28 particles with the Riesz repulsion 1/r⁹ in a periodic 3D cell

28 identical classical particles lie in a periodic cell of volume 28, which is the primitive cell of a bcc lattice. They and their images interact by v(r) = 1/r⁹. Enclose e₀, the least value of the energy per particle e.

Bounds are rounded outwards (lower ones down, upper ones up). Gaps come from the printed bounds.

The edges are 3.313, 3.313, 3.313, and the wave exp(2πik·x) with indices (n₁ n₂ n₃) has k² = q/7.319, where q = n₁² + n₂² + n₃² + n₁n₂ + n₁n₃ + n₂n₃. Take Ewald's split v = s + w with s = ∫ exp(−τr²) τ^(7/2) dτ/Γ(9/2) over τ > π, and let a hat denote the Fourier transform. Then e = b + ½ Σ s(r) + ½ Σ m ŵ(k). The first sum is over a particle's partners and images, averaged over particles, and the second over k ≠ 0, with m = |Σ exp(2πik·x)|²/784. The constant is b = [ŵ(0) − w(0)]/2 = 0.825. Both sums are nonnegative, so e₀ ≥ 0.82.

A Bravais lattice fits if its reciprocal basis has integer indices with determinant ±28. The best found are:
basis | q | first three r (partners) | ½ Σ s | ½ Σ m ŵ | e, at most
(1 0 2) (2 2 −2) (3 −2 −2) | 7, 8, 9 | 0.985 (2), 1.05 (2), 1.127 (2) | 1.657 | 0.266 | 2.75
(1 0 2) (2 2 −2) (2 −3 −1) | 7, 8, 9 | 0.985 (2), 1.004 (2), 1.127 (2) | 1.84 | 0.27 | 2.94
(1 1 1) (3 1 −3) (1 −3 3) | 6, 10, 10 | 1.023 (6), 1.252 (6), 1.617 (6) | 1.82 | 0.29 | 2.94
(1 0 2) (3 −1 −2) (1 3 −2) | 7, 7, 9 | 0.954 (2), 1.05 (2), 1.065 (2) | 2.07 | 0.30 | 3.20
The best of 304 numerical descents is lower by 0.35. A particle's nearest partners average 0.071 at 1.00, 0.43 at 1.01, 0.071 at 1.03, 4.64 at 1.04–1.11, 2.93 at 1.13–1.15 and 0.57 at 1.17, and its verified energy gives e₀ ≤ 2.40.

Following Delsarte and Yudin, move a function g(x) = Σ g_k cos(2πk·x)/28 from the first sum to the second. Both stay nonnegative if g lies below s summed over images and g_k ≥ −ŵ(k), and the bound rises by [g₀ − g(0)]/2. Linear programs find g, and Taylor bounds on boxes prove the inequality. Gaps are relative to the 1.58 between b and the upper bound. Unused waves have g_k = 0, so their ½ Σ m ŵ is dropped, which is listed for the best trial on the same scale. The relaxed (dual) optimum can give an unused wave an impossible m ≤ −0.002, and the first with k² < 5.5 is named.
q up to | waves | lower bound | gap | dropped | violated | seconds
2 | 18 | 0.94 | 92% | 15% | m(2 0 −1) = −0.25 | 0.2
5 | 78 | 1.72 | 43% | 15% | m(3 −1 −1) = −0.25 | 0.2
8 | 140 | 1.87 | 34% | 12% | m(4 1 −2) = −0.13 | 0.3
17 | 428 | 2.10 | 19% | under 0.1% | m(5 −1 −1) = −0.031 | 0.6
26 | 790 | 2.13 | 17% | under 0.1% | m(7 −1 −2) = −0.046 | 1.6
35 | 1252 | 2.13 | 17% | under 0.1% | m(6 2 −3) = −0.028 | 1.7
So 2.13 ≤ e₀ ≤ 2.40.

Some waves of the best certificate, with m averaged over those related by symmetry (uncertified; 0 means zero within the solvers' tolerance):
indices | number | q | k | ŵ | ŵ + g_k | m, relaxed | m, trial
(1 0 0) | 12 | 1 | 0.370 | 2.70 | 7.99 | 0 | 0.0003
(1 1 −1) | 6 | 2 | 0.523 | 1.53 | 4.66 | 0 | 4×10⁻⁵
(2 0 −1) | 24 | 3 | 0.640 | 0.889 | 2.67 | 0 | 0.0002
(2 0 0) | 12 | 4 | 0.739 | 0.523 | 1.46 | 0 | 0.00089
(2 1 −1) | 24 | 5 | 0.827 | 0.312 | 0.714 | 0 | 0.00069
(3 −1 −1) | 8 | 6 | 0.905 | 0.187 | 0.291 | 0 | 0.010
(3 0 −1) | 48 | 7 | 0.978 | 0.113 | 0.088 | 0 | 0.0077
(2 2 −2) | 6 | 8 | 1.046 | 0.0688 | 0.045 | 0 | 0.058
(3 0 0) | 12 | 9 | 1.109 | 0.0420 | 0 | 0.38 | 0.22
(3 1 −2) | 24 | 9 | 1.109 | 0.0420 | 0 | 0.14 | 0.21
(3 1 −1) | 24 | 10 | 1.169 | 0.0258 | 0 | 0.12 | 0.011
(4 −1 −1) | 24 | 11 | 1.226 | 0.0159 | 0 | 0.044 | 0.098
(4 0 −2) | 24 | 12 | 1.280 | 0.00981 | 0 | 0.079 | 0.042
Over all waves, and from unrounded values, the trial's ½ Σ (ŵ + g_k) m is 41% of the gap, with 6% from (3 0 −1), and its pairs' s − g is the rest.

The infinite fcc crystal has e = 2.21. That lies within the enclosure, so no frustration is proved.